Positive operators on three qubits: is (A + B)² ≥ A²?

X, Y, Z are Pauli matrices, and a string is a product of them. Show that A and B are nonnegative, and decide whether (A + B)² ≥ A², as it would be for numbers.
  (a) A = 5 + 3Z₁ + Z₂X₃ + Y₂Y₃; B = 5 − 4Y₁Y₂ + Z₁X₃
  (b) A = 9 + 3Z₁ + 2Z₂X₃ − 4Y₂Y₃; B = 2 − Y₁Y₂ + Z₁X₃
  (c) A = 8 − Z₁ + 3Z₂X₃ − 4Y₂Y₃; B = 3 − 2Y₁Y₂ − 2Z₁X₃
  (d) A = 8 + 2Z₁ − 3Z₂X₃ − 2Y₂Y₃; B = 4 + 3Y₁Y₂ − Z₁X₃

Bounds are rounded outwards (lower ones down, upper ones up).

(a) A sum Σ aP of mutually anticommuting strings squares to Σ a², so it is at least −√(Σ a²). Splitting the terms into such groups,
  3Z₁ + Z₂X₃ + Y₂Y₃ ≥ −5 (term by term)
and A ≥ 0. Likewise
  −4Y₁Y₂ + Z₁X₃ ≥ −√(16 + 1) = −√17
and B ≥ 5 − √17 ≥ 0.87. If A and B commuted, that would settle it. But AB − BA = 24iX₁Y₂ + 8iY₁X₂X₃ − 2iZ₁Y₂Z₃.

Anticommuting pairs drop out of the symmetric product: AB + BA = 50 + 6X₃ + 30Z₁ + 2Z₁Z₂ + 10Z₂X₃ − 8Y₁Y₃ + 10Y₂Y₃ − 40Y₁Y₂ + 10Z₁X₃, and B² = 42 − 40Y₁Y₂ + 10Z₁X₃. The question is whether M = (A + B)² − A² = AB + BA + B² = 92 + 2H is nonnegative, where H = 3X₃ + 15Z₁ + Z₁Z₂ + 5Z₂X₃ − 4Y₁Y₃ + 5Y₂Y₃ − 40Y₁Y₂ + 10Z₁X₃.

Take the state (unnormalized, with Z = 1 on ↑):
  2|↑↑↑⟩ + 2|↑↑↓⟩ − 2|↑↓↑⟩ + 2|↑↓↓⟩ − 3|↓↑↑⟩ + 3|↓↑↓⟩ − 4|↓↓↑⟩ − 4|↓↓↓⟩ on sites 1, 2 and 3, with ⟨Z₁⟩ = ⟨Z₂X₃⟩ = −17/33, ⟨X₃⟩ = ⟨Z₁Z₂⟩ = 7/33, ⟨Y₁Y₂⟩ = 28/33, ⟨Y₁Y₃⟩ = −28/33, ⟨Z₁X₃⟩ = −7/33, ⟨Y₂Y₃⟩ = −32/33
This gives ⟨H⟩ = 3·(7/33) + 15·(−17/33) + 7/33 + 5·(−17/33) − 4·(−28/33) + 5·(−32/33) − 40·(28/33) + 10·(−7/33) = −1550/33 ≤ −46.9696. Then ⟨M⟩ = 92 + 2·(−1550/33) = −64/33 ≤ −1.9393, so the inequality is false. M's least eigenvalue (uncertified) is about −2.044.

(b) Grouping the terms,
  3Z₁ + 2Z₂X₃ − 4Y₂Y₃ ≥ −9 (term by term)
and A ≥ 0. Likewise
  −Y₁Y₂ + Z₁X₃ ≥ −√(1 + 1) = −√2
and B ≥ 2 − √2 ≥ 0.58. But AB − BA = 6iX₁Y₂ + 4iY₁X₂X₃ + 8iZ₁Y₂Z₃.

Now AB + BA = 36 + 6X₃ + 12Z₁ + 4Z₁Z₂ + 8Z₂X₃ + 8Y₁Y₃ − 16Y₂Y₃ − 18Y₁Y₂ + 18Z₁X₃, and B² = 6 − 4Y₁Y₂ + 4Z₁X₃. The question is whether M = AB + BA + B² = 42 + 2H is nonnegative, where H = 3X₃ + 6Z₁ + 2Z₁Z₂ + 4Z₂X₃ + 4Y₁Y₃ − 8Y₂Y₃ − 11Y₁Y₂ + 11Z₁X₃.

Take the state:
  |↑↑↑⟩ + |↑↑↓⟩ + |↑↓↑⟩ − |↑↓↓⟩ + 2|↓↑↑⟩ − 2|↓↑↓⟩ − 4|↓↓↑⟩ − 4|↓↓↓⟩ on sites 1, 2 and 3, with ⟨Z₁⟩ = ⟨Z₂X₃⟩ = −9/11, ⟨X₃⟩ = ⟨Y₁Y₂⟩ = ⟨Y₁Y₃⟩ = ⟨Z₁Z₂⟩ = 6/11, ⟨Z₁X₃⟩ = −6/11, ⟨Y₂Y₃⟩ = 9/11
This gives ⟨H⟩ = 3·(6/11) + 6·(−9/11) + 2·(6/11) + 4·(−9/11) + 4·(6/11) − 8·(9/11) − 11·(6/11) + 11·(−6/11) = −240/11 ≤ −21.8181. Then ⟨M⟩ = 42 + 2·(−240/11) = −18/11 ≤ −1.6363, so the inequality is false. M's least eigenvalue is about −1.733.

(c) Grouping the terms,
  −Z₁ + 3Z₂X₃ − 4Y₂Y₃ ≥ −8 (term by term)
and A ≥ 0. Likewise
  −2Y₁Y₂ − 2Z₁X₃ ≥ −√(4 + 4) = −2√2
and B ≥ 3 − 2√2 ≥ 0.17. But AB − BA = −4iX₁Y₂ + 12iY₁X₂X₃ − 16iZ₁Y₂Z₃.

Now AB + BA = 48 + 4X₃ − 6Z₁ − 12Z₁Z₂ + 18Z₂X₃ + 16Y₁Y₃ − 24Y₂Y₃ − 32Y₁Y₂ − 32Z₁X₃, and B² = 17 − 12Y₁Y₂ − 12Z₁X₃. The question is whether M = AB + BA + B² = 65 + 2H is nonnegative, where H = 2X₃ − 3Z₁ − 6Z₁Z₂ + 9Z₂X₃ + 8Y₁Y₃ − 12Y₂Y₃ − 22Y₁Y₂ − 22Z₁X₃.

Take the state:
  3|↑↑↑⟩ − 3|↑↑↓⟩ − 7|↑↓↑⟩ − 7|↑↓↓⟩ − 2|↓↑↑⟩ − 2|↓↑↓⟩ − 2|↓↓↑⟩ + 2|↓↓↓⟩ on sites 1, 2 and 3, with ⟨Z₁⟩ = ⟨Y₂Y₃⟩ = 25/33, ⟨X₃⟩ = ⟨Y₁Y₂⟩ = ⟨Y₁Y₃⟩ = ⟨Z₁X₃⟩ = 20/33, ⟨Z₁Z₂⟩ = −20/33, ⟨Z₂X₃⟩ = −25/33
This gives ⟨H⟩ = 2·(20/33) − 3·(25/33) − 6·(−20/33) + 9·(−25/33) + 8·(20/33) − 12·(25/33) − 22·(20/33) − 22·(20/33) = −1160/33 ≤ −35.1515. Then ⟨M⟩ = 65 + 2·(−1160/33) = −175/33 ≤ −5.3030, so the inequality is false. M's least eigenvalue is about −5.3033.

(d) Grouping the terms,
  2Z₁ − 3Z₂X₃ − 2Y₂Y₃ ≥ −7 (term by term)
and A ≥ 1. Likewise
  3Y₁Y₂ − Z₁X₃ ≥ −√(9 + 1) = −√10
and B ≥ 4 − √10 ≥ 0.83. But AB − BA = −12iX₁Y₂ + 18iY₁X₂X₃ − 4iZ₁Y₂Z₃.

Now AB + BA = 64 − 4X₃ + 16Z₁ + 6Z₁Z₂ − 24Z₂X₃ − 12Y₁Y₃ − 16Y₂Y₃ + 48Y₁Y₂ − 16Z₁X₃, and B² = 26 + 24Y₁Y₂ − 8Z₁X₃. The question is whether M = AB + BA + B² = 90 + 2H is nonnegative, where H = −2X₃ + 8Z₁ + 3Z₁Z₂ − 12Z₂X₃ − 6Y₁Y₃ − 8Y₂Y₃ + 36Y₁Y₂ − 12Z₁X₃.

Take the state:
  2|↑↑↑⟩ − 2|↑↑↓⟩ − 2|↑↓↑⟩ − 2|↑↓↓⟩ + 3|↓↑↑⟩ + 3|↓↑↓⟩ + 5|↓↓↑⟩ − 5|↓↓↓⟩ on sites 1, 2 and 3, with ⟨Z₁⟩ = −13/21, ⟨X₃⟩ = −8/21, ⟨Y₁Y₂⟩ = ⟨Y₁Y₃⟩ = −16/21, ⟨Z₁Z₂⟩ = ⟨Z₁X₃⟩ = 8/21, ⟨Y₂Y₃⟩ = 19/21, ⟨Z₂X₃⟩ = 13/21
This gives ⟨H⟩ = −2·(−8/21) + 8·(−13/21) + 3·(8/21) − 12·(13/21) − 6·(−16/21) − 8·(19/21) + 36·(−16/21) − 12·(8/21) = −316/7 ≤ −45.1428. Then ⟨M⟩ = 90 + 2·(−316/7) = −2/7 ≤ −0.2857, so the inequality is false. M's least eigenvalue is about −0.416.